Barta's bound for the XXZ model on a 13-site fragment of the face-centred cubic lattice

For 13 spins 1/2, H = Σ (−SᵢˣSⱼˣ − SᵢʸSⱼʸ + 0.5 SᵢᶻSⱼᶻ) over 18 bonds: 1–3, 1–4, 2–3, 2–4, 3–4, 4–6, 4–9, 5–7, 5–8, 5–10, 6–9, 7–9, 8–10, 10–11, 10–12, 10–13, 11–12, 11–13. Bound the lowest energy E with total Sᶻ = 1/2, and the step from E to the lowest energy with Sᶻ = 3/2.

Bounds are rounded outwards (lower ones down, upper ones up) unless marked “about”, and the stars' minima are rounded down. Errors and the step's range come from the printed bounds.

Every exchange element is −1/2, though the graph has odd loops, so E ≥ min Hψ/ψ for any ψ > 0 on the 1716 configurations with 6 spins down. If a counts antiparallel bonds, ψ = 1 has Hψ/ψ = 2.25 − 0.75a. As a is at most 14 and averages 18×2×6×7/(13×12) = 126/13, −8.25 ≤ E ≤ −5.019.

Take ψ = tᵃ with t = 1.29. Exchanging an antiparallel bond's spins adds −½t^(the change in a) to the diagonal energy. The worst configuration at each a:
a | configurations | down spins of the worst | Hψ/ψ
14 | 8 | {3,4,5,9,10,11} | −1.25 − ½(14t⁻¹) ≥ −6.677
13 | 64 | {3,4,5,6,10,11} | −1 − ½(2t + 1 + 10t⁻¹) ≥ −6.666
12 | 209 | {1,4,5,6,10,11} | −0.75 − ½(4t + 2 + 6t⁻¹) ≥ −6.656
11 | 356 | {1,4,5,6,10,12} | −0.5 − ½(6t + 3 + 2t⁻¹) ≥ −6.646
10 | 373 | {1,2,7,9,11,12} | −0.25 − ½(2t³ + t² + 2t + 1 + 4t⁻¹) ≥ −6.570
9 | 298 | {1,3,5,7,11,12} | −½(2t³ + t² + 4t + 2) ≥ −6.559
8 | 191 | {1,4,6,8,9,12} | 0.25 − ½(2t³ + t² + 5t) ≥ −5.954
7 | 106 | {1,3,5,8,10,12} | 0.5 − ½(3t³ + 2t² + 2t) ≥ −5.675
6 | 57 | {1,2,3,5,7,8} | 0.75 − ½(t⁴ + 2t³ + t² + 2t) ≥ −4.904
5 | 36 | {1…5,8} | 1 − ½(t⁴ + 2t³ + t² + t) ≥ −4.009
4 | 10 | {1,2,3,4,6,8} | 1.25 − ½(t⁴ + t³ + 2t) ≥ −2.498
3 | 6 | {1,2,3,4,7,9} | 1.5 − ½(2t³ + t) ≥ −1.292
1 | 2 | {1,2,3,4,6,9} | 2 − ½(t³) ≥ 0.926
So E ≥ −6.677. Raising t worsens the row a = 12, and lowering it a = 14. Numerically, those values of a hold 33% and 5.8% of the true state's weight.

For comparison, a star of d bonds with Sᶻ = m has its lowest level at −Δ/4 − ½√((d+1)²/4 + (Δ² − 1)m²) if |m| ≤ (d − 1)/2, where Δ = 0.5 is the zz coupling. Its polarized states, at Δd/4, lie higher. H is half the sum of the stars of 2, 3 and 5 bonds around every site, with the minima −0.125 − ½√(1.5² − 0.75×0.5²), −0.125 − 4/4 and −0.125 − 6/4, so E ≥ ½(−7×0.844 − 4×1.125 − 2×1.625) = −6.829.

The eigenvector certifies −6.05769 ≤ E ≤ −6.05768. Barta's and Rayleigh's bounds, each optimized, with parameters counted after symmetry and errors relative to that upper end:
  tᵃ (1 parameter): −6.657 (9.9%) and −5.833 (3.7%)
  a factor per bond and site (12 parameters, 0.1 s): −6.356 (4.9%) and −5.876 (3.0%)
  + pairs at distance 2 (20 parameters, 0.3 s): −6.188 (2.2%) and −6.0561 (0.026%)
  + all pairs (30 parameters, 0.3 s): −6.155 (1.6%) and −6.0565 (0.019%)
Rayleigh's best t is about 1.420, and at its unrounded value Barta's bound is about −7.7.

With 5 spins down, such functions give [−5.708, −5.6391]. So by them alone the step lies between −5.708 + 6.0565 = 0.3485 and −5.6391 + 6.155 = 0.5159. That sector's eigenvector certifies [−5.64103, −5.64102], and the two eigenvectors narrow the difference to [0.41665, 0.41667].